Weighted Anderson clusters for the spin-½ Heisenberg chain of bow ties

Each cell n ∈ ℤ has spins aₙ, bₙ, cₙ, dₙ and fₙ of length ½ (ħ = 1), and

H = Σₙ [−aₙ·cₙ − bₙ·cₙ − cₙ·dₙ − cₙ·fₙ + aₙ·bₙ + dₙ·fₙ + 0.5 (dₙ·aₙ₊₁ + fₙ·bₙ₊₁)].

Bound the ground-state energy per cell, e, by sharing each coupling among its copies in a finite cluster, equally and then optimally.

Gaps come from the printed, rounded bounds.

If the translates of K add up to H, then e is at least K's lowest level. All bounds are verified and rounded outwards. On the consecutive sites c₁, d₁, f₁, a₂, b₂, c₂ (written c₁…c₂), equal shares give

K = −a₂·c₂ − b₂·c₂ − c₁·d₁ − c₁·f₁ + a₂·b₂ + d₁·f₁ + (1/2) (d₁·a₂ + f₁·b₂).

The sectors of K begin at (1 − 2√15)/4 ≈ −1.6865 for total spin 0 (5 multiplets), −1.650 for 1 (9), −1.25 for 2 (5) and −0.25 for 3 (1). So e ≥ −1.687.

On a₁…c₂, equal shares give

K = −(1/2) (a₁·c₁ + a₂·c₂ + b₁·c₁ + b₂·c₂) − c₁·d₁ − c₁·f₁ + (1/2) (a₁·b₁ + a₂·b₂ + d₁·a₂ + f₁·b₂) + d₁·f₁.

The sectors of K begin at −1.75 for total spin 0 (14 multiplets), −1.708 for 1 (28), −1.450 for 2 (20), −1.155 for 3 (7) and −0.25 for 4 (1). So e ≥ −1.75.

The lowest multiplet has ⟨a₁·c₁⟩ = 0.00 and ⟨a₂·c₂⟩ = 0.07; ⟨b₁·c₁⟩ = 0.00 and ⟨b₂·c₂⟩ = 0.07; ⟨a₁·b₁⟩ = −0.75 and ⟨a₂·b₂⟩ = −0.46. To first order, moving part of a positive coupling to a copy with a higher mean, or of a negative coupling to a copy with a lower mean, raises the level, though the joint optimum need not follow this for every copy. Optimizing and rounding gives

K = −0.058 a₁·c₁ − 0.942 a₂·c₂ − 0.058 b₁·c₁ − 0.942 b₂·c₂ − c₁·d₁ − c₁·f₁ + 0.019 a₁·b₁ + 0.981 a₂·b₂ + d₁·f₁ + 0.5 d₁·a₂ + 0.5 f₁·b₂.

The sectors of K begin at −1.685 for total spin 0, −1.686 for 1, −1.659 for 2, −1.255 for 3 and −0.25 for 4. So e ≥ −1.686.

Matrix-product states of bond dimension χ give e ≤ −1.575 (χ = 2), −1.666 (χ = 4), −1.6732 (χ = 8), −1.6739 (χ = 16) and −1.6741 (χ = 32 to 48). For 14 of the 35 clusters tried, picked by their results, the table has the lower bound with equal shares, that level's total spin, and the bound with optimized shares. A gap is the distance to −1.6741 as a fraction of |e| ≈ 1.6741.

cluster | spins | states | equal shares | total spin | gap | optimized | gap | time
c₁…c₂ | 6 | 64 | −1.687 | 0 | 0.77% | −1.687 | 0.77% | 0.01 s
b₁…c₂ | 7 | 128 | −1.808 | ½ | 8.0% | −1.687 | 0.77% | 0.02 s
a₁…c₂ | 8 | 256 | −1.75 | 0 | 4.5% | −1.686 | 0.71% | 0.03 s
d₁…b₃ | 9 | 512 | −1.686 | ½ | 0.71% | −1.686 | 0.71% | 0.01 s
c₁…b₃ | 10 | 1024 | −1.730 | 0 | 3.3% | −1.686 | 0.71% | 0.1 s
a₁…a₃ | 11 | 2048 | −1.759 | ½ | 5.1% | −1.685 | 0.65% | 0.2 s
b₁…b₃ | 11 | 2048 | −1.830 | ½ | 9.3% | −1.686 | 0.71% | 0.2 s
c₁…c₃ | 11 | 2048 | −1.6768 | ½ | 0.16% | −1.6767 | 0.16% | 0.07 s
d₁…d₃ | 11 | 2048 | −1.830 | ½ | 9.3% | −1.686 | 0.71% | 0.2 s
f₁…f₃ | 11 | 2048 | −1.759 | ½ | 5.1% | −1.685 | 0.65% | 0.2 s
b₁…c₃ | 12 | 4096 | −1.756 | 1 | 4.9% | −1.6767 | 0.16% | 0.6 s
a₁…c₃ | 13 | 8192 | −1.715 | ½ | 2.4% | −1.6767 | 0.16% | 0.8 s
c₁…f₃ | 13 | 8192 | −1.715 | ½ | 2.4% | −1.6767 | 0.16% | 0.8 s
c₁…a₄ | 14 | 16384 | −1.6833 | 1 | 0.55% | −1.6767 | 0.16% | 4 s

So −1.6767 ≤ e ≤ −1.6741. The lower bound comes from the row c₁…c₃, by a separate certificate that is not printed. The cluster d₁…d₃, which cuts c₁·d₁, c₁·f₁ on the left and c₃·f₃, d₃·f₃, d₃·a₄ on the right, leaves an optimized gap of 0.0119, which is 4.6 times the 0.0026 of c₁…c₃, which cuts a₁·c₁, b₁·c₁ on the left and c₃·d₃, c₃·f₃ on the right. On a₁…a₃ optimizing gains 0.074. With the rest kept equal, reweighting aₙ·cₙ, bₙ·cₙ, cₙ·dₙ and cₙ·fₙ alone recovers 69% of the unrounded gain; aₙ·bₙ and dₙ·fₙ alone, 85%; dₙ·aₙ₊₁ alone, 2% (separate gains need not add up).

On c₁…f₃, the rounded shares below, listed from left to right, prove e ≥ −1.6799. This cluster's −1.6767 in the table above uses the shares before rounding. At the optimum, some state of the lowest level gives all copies of a term one mean. The means are uncertified.

term | copies' means at equal shares | new shares | common mean at the optimum | trial state
aₙ·cₙ | 0.05, 0.05 | −0.52, −0.48 | 0.037 | 0.035
bₙ·cₙ | 0.05, 0.05 | −0.52, −0.48 | 0.037 | 0.035
cₙ·dₙ | 0.05, 0.05, 0.00 | −0.45, −0.54, −0.01 | 0.037 | 0.035
cₙ·fₙ | 0.05, 0.05, 0.00 | −0.45, −0.54, −0.01 | 0.037 | 0.035
aₙ·bₙ | −0.52, −0.52 | 0.43, 0.57 | −0.581 | −0.585
dₙ·fₙ | −0.52, −0.52, −0.75 | 0.54, 0.46, 0 | −0.581 | −0.585
dₙ·aₙ₊₁ | −0.43, −0.43 | 0.25, 0.25 | −0.368 | −0.363
fₙ·bₙ₊₁ | −0.43, −0.43 | 0.24, 0.26 | −0.368 | −0.363

Periodic rings have the uncertified energies per cell −1.6850 for 2 cells (below [−1.6767, −1.6741]) and −1.6671 for 3 (above).

With coupling J on dₙ·aₙ₊₁ and fₙ·bₙ₊₁, the cluster a₁…c₂ has these rounded best shares. The upper bounds use χ ≤ 16.

J | equal-share bound | shares of aₙ·cₙ | bₙ·cₙ | aₙ·bₙ | e ≥ | e ≤
0.25 | −1.560 | 0, −1 | 0, −1 | 0, 1 | −1.5424 | −1.5396
0.75 | −2.025 | 0, −1 | 0, −1 | 0, 1 | −1.918 | −1.892
1 | −2.335 | 0, −1 | 0, −1 | 0, 1 | −2.199 | −2.162
1.5 | −3 | 0, −1 | 0, −1 | 0, 1 | −2.829 | −2.782